Charge transfer with three strictly correlated electrons on 9 sites of a face-centred cubic lattice

A finite lattice model has three electrons, at most one per site. With coordinates in units of 1/√2, the sites are A (1,0,0), B (0,1,0), C (1,2,0), D (1,1,1), E (2,2,1), F (3,3,1), G (0,1,2), H (2,3,2), J (2,4,3). The Coulomb pair energy 60/r is rounded to w = 60, 42, 35, 30, 24, 23, 18, 17 at squared distances r² = 1, 2, 3, 4, 6, 7, 11, 13. For 0 ≤ x ≤ 0.5 the mean occupations are ρ = A 0.5 − x, B 0.9 − x, C 0.4, D 0.5 − x, E 0.25, F 0.15, G 0.2 + x, H 0.1 + x, J x. A plan is a mixture of configurations (lists of occupied sites) with these means, and V(x) is the least mean repulsion of any plan.

The pair energies are
   B  C  D  E  F  G  H  J
A 60 42 60 35 23 35 23 17
B    60 60 35 23 42 24 18
C       60 60 35 35 35 23
D          60 30 60 35 23
E             60 35 60 30
F                23 60 35
G                   30 23
H                      60

Lower bounds. For a potential u on the sites, let c be the least of repulsion minus summed u over the 84 configurations. Averaging over a plan gives V(x) ≥ c + Σ u_i ρ_i(x), a line of slope u_G + u_H + u_J − u_A − u_B − u_D. Each u below is optimal at the stated x, and a configuration that attains c is in brackets.
1. At x = 0, u = (79, 104, 79, 97, 47, 12, 54, 18, 0) has c = 162 − 262 = −100 (ABC) and Σuρ = 239.35 − 208x, so V ≥ 139.35 − 208x.
2. At x = 0.5, u = (0, 8, 12, 20, 19, 12, 13, 38, 19) has c = 88 − 51 = 37 (AGH) and Σuρ = 34.95 + 42x, so V ≥ 71.95 + 42x.
3. Lines 1 and 2 cross at x ≈ 0.27, where u = (30, 49, 54, 54, 36, 12, 29, 18, 0) has c = 100 − 102 = −2 (ACH) and Σuρ = 126.1 − 86x, so V ≥ 124.1 − 86x.
4. Lines 1 and 3 cross at x ≈ 0.13, where u = (54, 79, 79, 79, 54, 12, 36, 18, 0) has c = 130 − 187 = −57 (ABE) and Σuρ = 193.5 − 158x, so V ≥ 136.5 − 158x.
5. Lines 2 and 3 cross at x ≈ 0.41, where u = (15, 23, 27, 38, 21, 11, 15, 19, 0) has c = 100 − 61 = 39 (ACH) and Σuρ = 69.8 − 42x, so V ≥ 108.8 − 42x.
6. Lines 1 and 4 cross at x ≈ 0.06, where u = (61, 86, 79, 79, 47, 12, 36, 18, 0) has c = 162 − 226 = −64 (ABC) and Σuρ = 201.55 − 172x, so V ≥ 137.55 − 172x.
7. Lines 3 and 4 cross at x ≈ 0.17, where u = (48, 67, 60, 60, 41, 12, 30, 18, 0) has c = 130 − 156 = −26 (ABE) and Σuρ = 158.15 − 127x, so V ≥ 132.15 − 127x.
8. Lines 3 and 5 cross at x ≈ 0.35, where u = (29, 37, 41, 52, 35, 11, 29, 19, 0) has c = 100 − 89 = 11 (ACH) and Σuρ = 108.3 − 70x, so V ≥ 119.3 − 70x.
9. Lines 2 and 5 cross at x ≈ 0.44, where u = (0, 8, 12, 20, 19, 12, 13, 20, 1) has c = 88 − 33 = 55 (AGH) and Σuρ = 33.15 + 6x, so V ≥ 88.15 + 6x.
10. Lines 4 and 7 cross at x ≈ 0.14, where u = (48, 67, 72, 72, 53, 12, 30, 18, 0) has c = 130 − 168 = −38 (ABE) and Σuρ = 171.95 − 139x, so V ≥ 133.95 − 139x.
11. Lines 3 and 7 cross at x ≈ 0.20, where u = (43, 62, 55, 55, 36, 12, 30, 18, 0) has c = 107 − 123 = −16 (ABH) and Σuρ = 145.4 − 112x, so V ≥ 129.4 − 112x.
12. Lines 5 and 9 cross at x ≈ 0.43, where u = (12, 20, 24, 32, 18, 11, 12, 19, 0) has c = 100 − 55 = 45 (ACH) and Σuρ = 60.05 − 33x, so V ≥ 105.05 − 33x.
13. Lines 4 and 10 cross at x ≈ 0.13, where u = (49, 69, 74, 74, 54, 12, 31, 18, 0) has c = 130 − 172 = −42 (ABE) and Σuρ = 176.5 − 143x, so V ≥ 134.5 − 143x.
14. Lines 3 and 11 cross at x ≈ 0.20, where u = (31, 50, 55, 55, 36, 12, 30, 18, 0) has c = 112 − 116 = −4 (ACG) and Σuρ = 128.6 − 88x, so V ≥ 124.6 − 88x.

Upper bounds. At both ends, and wherever the highest line changes, a plan attains it:
x = 0: 0.25 ABE + 0.25 BCD + 0.15 BDF + 0.1 ABG + 0.1 ACG + 0.1 BDH + 0.05 ABC costs 0.25·130 + 0.25·180 + 0.15·113 + 0.1·137 + 0.1·112 + 0.1·119 + 0.05·162 = 139.35.
Lines 1 and 6, x = 1.8/36 = 0.05: 0.25 ABE + 0.15 ACG + 0.15 BDF + 0.15 BDH + 0.1 BCD + 0.1 BCG + 0.05 ABC + 0.05 BDJ costs 0.25·130 + 0.15·112 + 0.15·113 + 0.15·119 + 0.1·180 + 0.1·137 + 0.05·162 + 0.05·101 = 128.95.
Lines 6 and 4, x = 1.05/14 = 0.075: 0.25 ABE + 0.175 ACG + 0.175 BDH + 0.15 BDF + 0.1 BCG + 0.075 BCD + 0.05 BCJ + 0.025 BDJ costs 0.25·130 + 0.175·112 + 0.175·119 + 0.15·113 + 0.1·137 + 0.075·180 + 0.05·101 + 0.025·101 = 124.65.
Lines 4 and 13, x = 2/15: 7/30 ACG + 0.2 BDH + 0.15 BDF + 2/15 ABE + 2/15 BCJ + 0.1 BEG + 1/30 BCH + 1/60 BDE costs (7/30)·112 + 0.2·119 + 0.15·113 + (2/15)·130 + (2/15)·101 + 0.1·112 + (1/30)·119 + (1/60)·155 = 3463/30.
Lines 13 and 10, x = 0.55/4 = 0.1375: 0.225 ACG + 0.2 BDH + 0.15 BDF + 0.1375 ABE + 0.125 BCJ + 0.1125 BEG + 0.0375 BCH + 0.0125 CDJ costs 0.225·112 + 0.2·119 + 0.15·113 + 0.1375·130 + 0.125·101 + 0.1125·112 + 0.0375·119 + 0.0125·106 = 114.8375.
Lines 10 and 7, x = 1.8/12 = 0.15: 0.2 ACG + 0.2 BDH + 0.15 BCJ + 0.15 BDF + 0.15 BEG + 0.1 ABE + 0.05 ACH costs 0.2·112 + 0.2·119 + 0.15·101 + 0.15·113 + 0.15·112 + 0.1·130 + 0.05·100 = 113.1.
Lines 7 and 11, x = 2.75/15 = 11/60: 0.25 BEG + 1/6 BDH + 0.15 BDF + 2/15 ACG + 7/60 BCJ + 1/12 ACH + 1/15 ACJ + 1/30 ABH costs 0.25·112 + (1/6)·119 + 0.15·113 + (2/15)·112 + (7/60)·101 + (1/12)·100 + (1/15)·82 + (1/30)·107 = 1633/15.
Lines 11 and 14, x = 4.8/24 = 0.2: 0.25 BEG + 0.2 BDH + 0.1 ACG + 0.1 ACH + 0.1 ACJ + 0.1 BCJ + 0.1 BDF + 0.05 BFG costs 0.25·112 + 0.2·119 + 0.1·112 + 0.1·100 + 0.1·82 + 0.1·101 + 0.1·113 + 0.05·88 = 107.
Lines 14 and 3, x = 0.5/2 = 0.25: 0.25 BDH + 0.25 BEG + 0.15 ACJ + 0.1 ACH + 0.1 BFG + 0.05 BCJ + 0.05 CFG + 0.05 CGJ costs 0.25·119 + 0.25·112 + 0.15·82 + 0.1·100 + 0.1·88 + 0.05·101 + 0.05·93 + 0.05·81 = 102.6.
Lines 3 and 8, x = 4.8/16 = 0.3: 0.2 ACH + 0.2 BDH + 0.2 CGJ + 0.15 BEG + 0.15 BFG + 0.1 BEJ costs 0.2·100 + 0.2·119 + 0.2·81 + 0.15·112 + 0.15·88 + 0.1·83 = 98.3.
Lines 8 and 5, x = 10.5/28 = 0.375: 0.25 BEJ + 0.225 CGH + 0.15 BFG + 0.125 BDH + 0.125 CGJ + 0.075 AGH + 0.05 ACH costs 0.25·83 + 0.225·100 + 0.15·88 + 0.125·119 + 0.125·81 + 0.075·88 + 0.05·100 = 93.05.
Lines 5 and 12, x = 3.75/9 = 5/12: 4/15 CGH + 0.25 BEJ + 1/6 BGH + 1/12 CGJ + 1/12 DFJ + 1/15 BFG + 0.05 ACH + 1/30 AGH costs (4/15)·100 + 0.25·83 + (1/6)·96 + (1/12)·81 + (1/12)·88 + (1/15)·88 + 0.05·100 + (1/30)·88 = 91.3.
Lines 12 and 9, x = 16.9/39 = 13/30: 1/3 CGH + 0.25 BEJ + 2/15 BGH + 1/15 AGH + 1/15 CGJ + 1/15 DFJ + 0.05 BFJ + 1/30 BFG costs (1/3)·100 + 0.25·83 + (2/15)·96 + (1/15)·88 + (1/15)·81 + (1/15)·88 + 0.05·76 + (1/30)·88 = 90.75.
Lines 9 and 2, x = 16.2/36 = 0.45: 0.35 CGH + 0.2 BEJ + 0.15 BGH + 0.1 BFJ + 0.05 AGH + 0.05 CGJ + 0.05 DFJ + 0.05 EGJ costs 0.35·100 + 0.2·83 + 0.15·96 + 0.1·76 + 0.05·88 + 0.05·81 + 0.05·88 + 0.05·88 = 90.85.
x = 0.5: 0.4 CGH + 0.2 EGJ + 0.15 BFJ + 0.1 BGH + 0.1 BHJ + 0.05 BEJ costs 0.4·100 + 0.2·88 + 0.15·76 + 0.1·96 + 0.1·102 + 0.05·83 = 92.95.
Mixing neighbouring plans attains it in between, so V is exact throughout. Its greatest sag below its end-to-end chord is 13.79, and relative to that the largest gap was 128% with 2 lines, 25% with 3, 19% with 4, 7.2% with 5 or 6, 5.5% with 7, 3.0% with 8, 1.4% with 9 or 10, 0.88% with 11 and 0.67% with 12 or 13.

At a kink two potentials are optimal, so their difference stops a combination of counts n from fluctuating:
x | slope | in every optimal plan
0.05 | −208 → −172 | n(ABDG) = 2
0.075 | −172 → −158 | n(E) − n(AB) = −1
2/15 | −158 → −143 | n(EFHJ) − n(B) = 0
0.1375 | −143 → −139 | 2n(FHJ) + n(AEG) = 2
0.15 | −139 → −127 | n(CDE) = 1
11/60 | −127 → −112 | n(FGHJ) = 1
0.2 | −112 → −88 | n(AB) = 1
0.25 | −88 → −86 | n(EFHJ) = 1
0.3 | −86 → −70 | 2n(H) + n(GJ) − n(D) − 11n(B) − 12n(C) = −10, and also n(BC) = 1
0.375 | −70 → −42 | n(FHJ) = 1
5/12 | −42 → −33 | n(FHJ) − n(D) = 1
13/30 | −33 → 6 | n(ABCD) = 1
0.45 | 6 → 42 | n(HJ) = 1
For any bias b between −33 and 6, V(x) − bx is least at x = 13/30.